Two-electron density-matrix bounds for triplet HfH⁺, (4e, 7o)

The bond length is set to 1.80 Å. H is the Coulomb Hamiltonian of 4 electrons in the 7 natural orbitals of a ³A₂ CASSCF/def2-SVP (core potential on Hf) solution, with 4 inner orbitals (2 a₁, 1 b₁, 1 b₂) kept full. This finite model is defined by its integrals in double precision, and its lower bounds say nothing about the continuum.

Orbitals (C2v labels; main atomic weights; outer means beyond the valence shells):
1 (a₁): σ; H 1s 64%, Hf 5d 22%
2 (a₂): Hf 5dδ
3 (a₁): σ on Hf; Hf 6s 60%, Hf 5d 38%
4 (a₁): σ*; H 1s 35%, Hf 5d 32%, non-valence 10%
5 (a₁): outer σ
6 (b₁), 7 (b₂): outer π

The determinant Φ with occupations |2110000⟩ and unpaired spins up lies at −47.7173 hartree. E is H's lowest triplet eigenvalue, in millihartree (mEh) from there, and −E will be called the correlation energy. How closely does each positivity condition bound E, and what does it forbid?

Energy bounds are rounded outwards (lower ones down, upper ones up). The gaps and percentages that follow come from the printed numbers, and are rounded up where marked ≤ and down where marked ≥.

⟨H⟩ is linear in the one- and two-electron density matrices (the moments), so its minimum under conditions that every state obeys is a lower bound, here certified in interval arithmetic. The minimizing moments are called the optimum. With annihilators a, occupations n = a†a and their total N, ⟨B†B⟩ ≥ 0 for any linear combination B of monomials aa (D), a†a† (Q) or a†a (G). For aaa (T1) or a†aa (T2), the three-electron terms cancel in ⟨B†B + BB†⟩ ≥ 0. With S_z = S = 1, the sum rules are ⟨X(N↑ − 3)⟩ = ⟨X(N↓ − 1)⟩ = ⟨XS₊⟩ = 0 for X = 1 or a†a. They fix 3 ↑↑, 3 ↑↓ and 0 ↓↓ electron pairs, and 6, 24 and 15 hole pairs. The 513 distinct moments fill blocks of these sizes.
operators | A₁ | A₂ | B₁ | B₂
D, Q, ΔS_z = 0 | 19 | 10 | 10 | 10
D, Q, ΔS_z = ±1 | 6 | 5 | 5 | 5
G, ΔS_z = 0 | 38 | 20 | 20 | 20
G, ΔS_z = ±1 | 19 | 10 | 10 | 10
T1, ΔS_z = ±1/2 | 39 | 36 | 36 | 36
T1, ΔS_z = ±3/2 | 5 | 10 | 10 | 10
T2, ΔS_z = ±1/2 | 145 | 115 | 115 | 115
T2, ΔS_z = ±3/2 | 39 | 36 | 36 | 36

H couples Φ by V = 136 mEh to a function with occupations |0112000⟩ that lies Δ = 1029 above it, so those two alone reach about Δ/2 − √(V² + Δ²/4) = −18. Full CI (55 ³A₂ functions) gives a state Ψ with the leading weights |2110000⟩ 0.976, |0112000⟩ 0.015, |0110200⟩ 0.0023, |0110020⟩ 0.0022, |0110002⟩ 0.0022, |1102000⟩ 0.0011 and occupations 1.953, 1.000, 0.999, 0.034, 0.005, 0.004, 0.004. Ψ proves E ≤ −32.1569 and is numerically exact, so a lower bound's gap to that is its own slack. Among cheaper upper bounds, CISD (30 functions) gives −32.1552 and CISDT (50 functions) gives −32.1569, with excitations counted by orbital occupations.

In the ladder, Pauli caps each spin orbital at one electron. An eigenvalue is the least value of a condition's mean square over B with coefficients of norm 1, and the last column has those below −10⁻⁵ of the next two conditions, at each optimum.
conditions | E ≥ | gap | gap over −E | seconds | eigenvalues
D | −399 | 366.8431 | 1141% | 0.1 | Q −1.0, G −2.3
D+Pauli | −195.0 | 162.8431 | 506% | 0.1 | Q −0.59, G −0.83
DQ | −37.26 | 5.1031 | 16% | 0.1 | G −0.022, T1 −0.023
DG | −32.1578 | 0.0009 | 0.0028% | 0.2 | –
DQG | −32.1577 | 0.0008 | 0.0025% | 0.3 | –
DQG+T1 | −32.1574 | 0.0005 | 0.0016% | 0.5 | –
DQG+T2 | −32.1570 | 0.0001 | ≤ 0.00032% | 2.4 | –
DQG+T1+T2 | −32.1570 | 0.0001 | ≤ 0.00032% | 2.7 | –

The D+Pauli optimum violates Q, for example on orbital 1 [σ]. For B = a†₁↑a†₁↓, B†B = (1−n₁↑)(1−n₁↓) = 1 − n₁↑ − n₁↓ + n₁↑n₁↓ has the mean 0.022 in Ψ, but −0.452 in that optimum. In all, Q closes 97% of the D+Pauli gap. Imposing this inequality alone gives E ≥ −135.1, or 38% of the gain from Q.

The DQ optimum violates G, for example on orbitals 1 [σ], 3 [σ on Hf], 4 [σ*] and 5 [outer σ]. Take B₁ = a†₄↑a₁↑, B₂ = a†₁↓a₄↓ and B₃ = a†₃↑a₅↑.
rounded mean of | Ψ | DQ
B₁†B₁ = n₁↑(1−n₄↑) = n₁↑ − n₁↑n₄↑ | 0.976 | 0.978
B₂†B₂ = (1−n₁↓)n₄↓ = n₄↓ − n₁↓n₄↓ | 0.016 | 0.013
B₃†B₃ = (1−n₃↑)n₅↑ = n₅↑ − n₃↑n₅↑ | 0.000 | 0.006
B₁†B₂ = a†₁↑a₄↑a†₁↓a₄↓ = a†₁↑a†₁↓a₄↓a₄↑ | −0.122 | −0.129
B₁†B₃ = a†₁↑a₄↑a†₃↑a₅↑ = a†₁↑a†₃↑a₅↑a₄↑ | −0.010 | −0.100
B₂†B₃ = a†₄↓a₁↓a†₃↑a₅↑ = −a†₃↑a†₄↓a₅↑a₁↓ | 0.001 | 0.000
For B = B₁ + 3B₂ + 3B₃, the last column gives ⟨B†B⟩ = 0.978 + 9×0.013 + 9×0.006 − 6×0.129 − 6×0.100 + 18×0.000 = −0.225, against 0.346 in Ψ. In all, G closes 99.98% of the DQ gap. Imposing this 3×3 block alone gives E ≥ −35.50, or 34% of the gain from G. All of G on these 4 orbitals gives E ≥ −33.107, or 81% of that gain.

The optima's moments, here and above, are uncertified. In this selection, n with no arrow counts both spins, and S is an orbital's spin.
rounded mean of | Ψ | DQG+T1+T2 | DQG+T1 | DQG | DQ
n₁ | 1.953 | 1.953 | 1.953 | 1.953 | 1.953
n₂ | 1.000 | 1.000 | 1.000 | 1.000 | 0.994
n₃ | 0.999 | 0.999 | 0.999 | 0.999 | 0.999
n₄ | 0.034 | 0.034 | 0.034 | 0.034 | 0.035
n₅ | 0.005 | 0.005 | 0.005 | 0.005 | 0.008
n₆, n₇ | 0.004 | 0.004 | 0.004 | 0.004 | 0.005
a†₄↑a†₄↓a₁↓a₁↑ | −0.122 | −0.122 | −0.122 | −0.122 | −0.129
a†₅↑a†₅↓a₁↓a₁↑ | −0.047 | −0.047 | −0.047 | −0.047 | −0.057
a†₆↑a†₆↓a₁↓a₁↑ | −0.046 | −0.046 | −0.046 | −0.046 | −0.053
S₂·S₃ | 0.250 | 0.250 | 0.250 | 0.250 | 0.245

So −32.1570 ≤ E ≤ −32.1569. CISD provably holds at least 32.1552/32.1577 ≥ 99.9% of the correlation energy by DQG, and 32.1552/32.1570 ≥ 99.9% by DQG+T1+T2.